Sums of squares for a spin-½ chain with XXZ, ZXX, XZ, ZX and Z terms

Each site n ∈ ℤ has a spin ½, with Pauli matrices Xₙ, Yₙ, Zₙ, and

H = Σₙ [XₙXₙ₊₁Zₙ₊₂ + ZₙXₙ₊₁Xₙ₊₂ − 0.5 (XₙZₙ₊₁ + ZₙXₙ₊₁) + 0.5 Zₙ].

Bound the ground-state energy per site, e, by writing H as a constant plus squares.

Bounds are rounded outwards (lower ones down, upper ones up). Gaps come from the printed numbers.

Term by term, e ≥ −3.5. Anticommuting terms do better, with a term shared among its translates where that helps: (0.5X₁X₂Z₃ + 0.5X₂X₃Z₄ + 0.5Z₂)² = 0.75, (−0.25X₁Z₂ − 0.25X₂Z₃)² = 0.125 and (0.5Z₁X₂X₃ + 0.5Z₂X₃X₄ − 0.5Z₃X₄)² = 0.75, so e ≥ −√0.75 − √0.125 − √0.75 ≥ −2.086.

A square A†A has a nonnegative mean, and a Pauli string's lies in [−1, 1]. Write ≃ for equality once summed over translates.
A = 9 + 3Z₃ − 2X₂X₃ − 4Z₂X₃ + 3Z₁X₂X₃ + 2Z₂X₃X₄ + 3Z₃X₄X₅ has A†A = 132 − 12Z₁ + 54Z₃ − 16X₄ − 36X₂X₃ − 72Z₂X₃ + 18X₄X₅ + 54Z₁X₂X₃ + 36Z₂X₃X₄ + 54Z₃X₄X₅ ≃ 132 − 16X₁ + 42Z₁ − 18X₁X₂ − 72Z₁X₂ + 144Z₁X₂X₃.
B = 12 + 2X₃ + 3Z₃ − 2X₂Z₃ − 4X₃Z₄ + 4X₁X₂Z₃ + 2X₂X₃Z₄ + 5X₃X₄Z₅ has B†B = 222 − 16X₁ − 28X₂ + 48X₃ + 72Z₃ − 16Z₄ + 24X₁X₂ − 48X₂Z₃ − 96X₃Z₄ + 20X₄Z₅ + 8X₂Z₄ + 96X₁X₂Z₃ + 48X₂X₃Z₄ + 120X₃X₄Z₅ ≃ 222 + 4X₁ + 56Z₁ + 24X₁X₂ − 124X₁Z₂ + 8X₁Z₃ + 264X₁X₂Z₃.
C = 1 + X₂ + X₁X₂ − X₂Z₃ has C†C = 4 + 2X₁ + 2X₂ − 2Z₃ + 2X₁X₂ − 2X₂Z₃ − 2X₁Z₃ ≃ 4 + 4X₁ − 2Z₁ + 2X₁X₂ − 2X₁Z₂ − 2X₁Z₃.
The summand of H is then ≃ 0.0069 A†A + 0.00379 B†B + 0.015 C†C − 1.81218 + 0.03524 X₁ + 0.02796 Z₁ + 0.00324 X₁X₂ − 0.00004 X₁Z₂ − 0.0032 Z₁X₂ − 0.00032 X₁Z₃ − 0.00056 X₁X₂Z₃ + 0.0064 Z₁X₂X₃, so e ≥ −1.88914, after subtracting the sizes of the leftover strings.

Matrix-product states of bond dimension χ give e ≤ −1.702 (χ = 2), −1.7288 (χ = 4) and −1.7296 (χ = 8 to 32). From its unrounded means, the best has ⟨A†A⟩ = 7.5, ⟨B†B⟩ = 15.4 and ⟨C†C⟩ = 1.1. With their weights these contribute 0.052 + 0.058 + 0.017 = 0.127 to its excess of about 0.160 over −1.88914, and the leftover strings the rest. The best product state found has −1.5710, which puts the correlation energy at about 0.1586. Gaps to −1.7296 below are fractions of that.

A semidefinite program finds the best squares built from all strings, of limited length, in a window of sites, with leftover terms of H bounded by their size:

most factors | most sites spanned | window | strings | e ≥ | gap | time
1 | 1 | 4 | 13 | −3.095 | 861% | 0.02 s
1 | 1 | 12 | 37 | −3.093 | 860% | 0.04 s
2 | 2 | 4 | 40 | −1.871 | 89% | 0.04 s
2 | 2 | 10 | 112 | −1.810 | 51% | 0.5 s
2 | 3 | 6 | 100 | −1.748 | 12% | 0.3 s
3 | 3 | 4 | 112 | −1.785 | 35% | 0.2 s
3 | 3 | 6 | 208 | −1.745 | 9.7% | 3 s
2 | 3 | 10 | 184 | −1.7376 | 5.0% | 3 s

So −1.7376 ≤ e ≤ −1.7296. The lower bound comes from the row (2, 3, 10), by a separate certificate that is not printed. The row (2, 3, 6) falls from −1.748 to −1.762 when the squares may not use Xₙ anywhere, −1.752 without XₙZₙ₊₁, −1.752 without ZₙXₙ₊₁, −1.751 without YₙXₙ₊₁, −1.751 without XₙYₙ₊₁, −1.751 without ZₙXₙ₊₂, −1.751 without XₙXₙ₊₂ and −1.750 without XₙXₙ₊₁. Other strings, which it uses no more than these, were not tested.

uncertified mean | best row's optimum | trial state
XₙXₙ₊₁Zₙ₊₂ | −0.470 | −0.456
ZₙXₙ₊₁Xₙ₊₂ | −0.470 | −0.456
XₙZₙ₊₁ | 0.533 | 0.543
ZₙXₙ₊₁ | 0.533 | 0.543
Zₙ | −0.528 | −0.549
Xₙ | −0.708 | −0.727
XₙXₙ₊₁ | 0.441 | 0.461
XₙZₙ₊₂ | 0.453 | 0.462